A one-dimensional complex A₂B with contact forces

The real line holds two bosons A of mass 9 and charge −1 and one particle B of mass 4 and charge 4. H = Σpᵢ²/2mᵢ + Σgᵢⱼδ(xᵢ − xⱼ) over three pairs (ħ = 1), with the charges' products g(AA) = 1 and g(AB) = −4. Is A₂B stable, and where is the bottom E of its spectrum?

Decimal bounds, including those on the margin of stability, are rounded outwards (lower ones down, upper ones up). Percentages come from the printed bounds.

A pair of reduced mass μ has the cusp exp(−κ|x|), with κ = −μg: κ(AA) = −1 × 9/2 = −9/2 and κ(AB) = 4 × 36/13 = 144/13. So AB is bound at −½ × 144/13 × 4 = −288/13.

Hall–Post: the internal kinetic energy is the sum of the pairs' relative ones with weights (mᵢ + mⱼ)/22, and each weight divides that pair's energy. Dropping the AA repulsion leaves E ≥ −2 × (288/13)/(13/22) = −12672/169 ≥ −74.9823.

Barta: E is at least the least Hψ/ψ of any positive ψ. The product ψ of the three cusps cancels every δ, and decays in each gap at the rate a = Σκ of the pairs spanning it. With vᵢ = −∂ᵢ ln ψ/mᵢ, the two orderings up to reflection have
ordering | a | v | Hψ/ψ = −Σ½mv² | probability
AAB | 171/26, 288/13 | −19/26, −45/26, 72/13 | −3249/1352 − 18225/1352 − 10368/169 = −52209/676 | 19/51
ABA | 171/26, 171/26 | −19/26, 0, 19/26 | −3249/1352 − 3249/1352 = −3249/676 | 32/51
The least value, in AAB, proves E ≥ −52209/676 ≥ −77.2323. The probabilities go as 1/Πa, halved for ABA with no separate mirror image, and averaging gives E ≤ −1653/52 ≤ −31.7884.

The v need not be a gradient. Squaring ∂ᵢ + mᵢvᵢ proves E ≥ −max Σ½mv² whenever the separation speeds of two neighbours, before and after their exchange, add up to at least −2g: −2 for AA and 8 for AB. The optimum rounds to this, with v reversed and negated in mirror images.
ordering | v | Σ½mv²
AAB | −0.45, −1.45, 4.27 | 46.8383
ABA | −2.28, 0, 2.28 | 46.7856
In AAB, for instance, AA has 2 × (−1) = −2 and AB has 5.72 + 2.28 = 8 with ABA. Hence E ≥ −46.8383.

For an upper bound, let the rate in a gap depend freely on the two groups that it separates: a = 12.2 for A–AB and 19.5 for B–A₂.
ordering | probability | v | Σ½mv² | contacts Σga
AAB | 0.5558 | −61/45, −73/90, 4.875 | 58.76 | 12.2 − 78 = −65.8
ABA | 0.4442 | −61/45, 0, 61/45 | 16.54 | −48.8 − 48.8 = −97.6
The unrounded entries give E ≤ −39.9196, and sums of 3, 8 and 24 such functions, with identical particles told apart and then symmetrized, give −41.2900, −41.6477 and −41.7099 (0.79 s).

Against E ≤ −41.7099, relative gaps are 80% for Hall–Post, 85% for Barta and 12% for the unrounded v, whose bound is −46.8229 (7 ms). Dropping the AA repulsion lowers that to −51.473. Uncertified, the optimum's multipliers (and the trial state) give probability 0.706 (0.599) to AAB and 0.294 (0.401) to ABA, while ⟨δ⟩ is 2.85 (5.93) for AA and 12.06 (11.17) for AB.

Thresholds are −288/13 for A + AB and 0 for B + A₂. So A₂B is stable, by at least 19.5560 and at most 24.6691, against A + AB.